Ground state of 11 particles with the inverse-cube repulsion 1/r³ on a spherical cap

11 identical classical particles lie on the part z ≥ 1/2 of the sphere ρ² + z² = 1 (ρ is the distance from the z axis). Each of the 55 pairs adds v = 1/r³, with r the straight-line distance. Enclose the lowest energy E₀ over all configurations.

Bounds, including the cost of any other n, are rounded outwards (lower ones down, upper ones up). Gaps come from the printed bounds.

The tangent in r² at r = 1.28 gives v ≥ 1.192 − 0.43656r² (rounded outwards). All points lie in a ball of squared radius 0.75, so Σ_pairs r² ≤ 90.75, and E₀ ≥ 25.9. A regular 11-gon at ρ = 0.86 has the distances 0.485, 0.93, 1.3, 1.565, 1.702. Unrounded, they give v = 8.79, 1.24, 0.455, 0.261, 0.203, so E₀ ≤ 120.5.

The best of 600 numerical descents (point group Cs), with its particles grouped by place on the meridian, and with distances and energies from the unrounded positions:
particles | ρ | z | azimuths φ (°) | nearest r | Σv within
3 | 0.39 to 0.4 | 0.919 | 105 224 344 | 0.63 to 0.65 | 9.416
8 | 0.866 | 0.5 | 0 44 89 135 179 224 270 314 | 0.63 to 0.65 | 34.606
Pairs between rows add 34.437. The total, verified and rounded up, gives E₀ ≤ 78.46.

Let K(x, x′) = Σ_m K_m(s, s′) cos m(φ − φ′), s being the place on the meridian. If each K_m is a positive semidefinite form in a few functions of s, then Σ_ij K, with i = j included, is a sum of squares. Subtracting it and sharing the one-body terms among the pairs gives E₀ ≥ 55 min [v − 2K(x, x′) + W(x) + W(x′)] with W = −K(x, x)/10. With functions adapted to the trial configuration above, a semidefinite program picks K at sampled positions, and the minimum is then bounded rigorously on small cells that cover all positions. Its dual, the relaxed optimum, is a pair distribution that no configuration need have. The table gives its (uncertified) particle count and mean z in zones cut midway between the rows above. Gaps are relative to 11a|v′(a)| = 120, with a = 0.650 the median nearest distance.
functions for m = 0, 1, … | relaxed optimum | lower bound | gap | seconds
3 1 1 | 0.04 at 0.94, 10.96 at 0.5 | 44.0 | 29% | 4.8
4 2 1 1 1 | 2.16 at 0.91, 8.84 at 0.5 | 66.4 | 10% | 5.1
5 3 3 2 2 1 1 | 2.89 at 0.92, 8.11 at 0.5 | 77.96 | 0.42% | 6.4
6 5 4 4 3 3 2 2 1 1 1 | 2.95 at 0.92, 8.05 at 0.5 | 78.29 | 0.14% | 10
8 7 6 6 5 5 4 4 3 3 2 2 1 1 1 | 2.98 at 0.92, 8.02 at 0.5 | 78.34 | 0.10% | 14

A harmonic costs nothing on a thin ring where its own sum vanishes. On the trial's largest row, the unrounded angles give Σ_ij cos m(φ − φ′) = 3×10⁻⁶, 0.0008, 0.02, 5×10⁻⁷, 0.05, 0.01, 0.0003, 63.72, 0.0001, 0.02, 0.25, 4×10⁻⁵, 0.32, 0.03 for m = 1 to 14. Of the best kernel's gap of 0.12 (with shares from unrounded values), 69% is the trial's Σ_ij K, led by m = 3 (42%) and m = 5 (13%). Passing from sampled positions to whole cells loses 18%, and the rest is pairs above the minimum.

The number n of particles with z > cos(11π/48) ≈ 0.752 is 3 in the trial and 2.98 in the best kernel's relaxed optimum. Once n is fixed, pairs with two, one or no particles there can have separate minima. For n = 3 a new kernel gives 3 × 1.30502 + 24 × 1.51341 + 28 × 1.36139 ≥ 78.35. One more kernel is made for n = 0 to 2 together and one for n = 4 to 11 together (36 s in all), and each n takes the best bound from any kernel, the earlier ones included:
n | E, at least
0 | 89.49
1 | 87.12
2 | 80.65
3 | 78.35
4 | 83.31
5 | 88.66
6 to 11 | 93.58
Every ground state thus has n = 3, and any other n costs at least 2.1 more. In all, 78.35 ≤ E₀ ≤ 78.46, a gap of 0.092% against the tangent's 44%.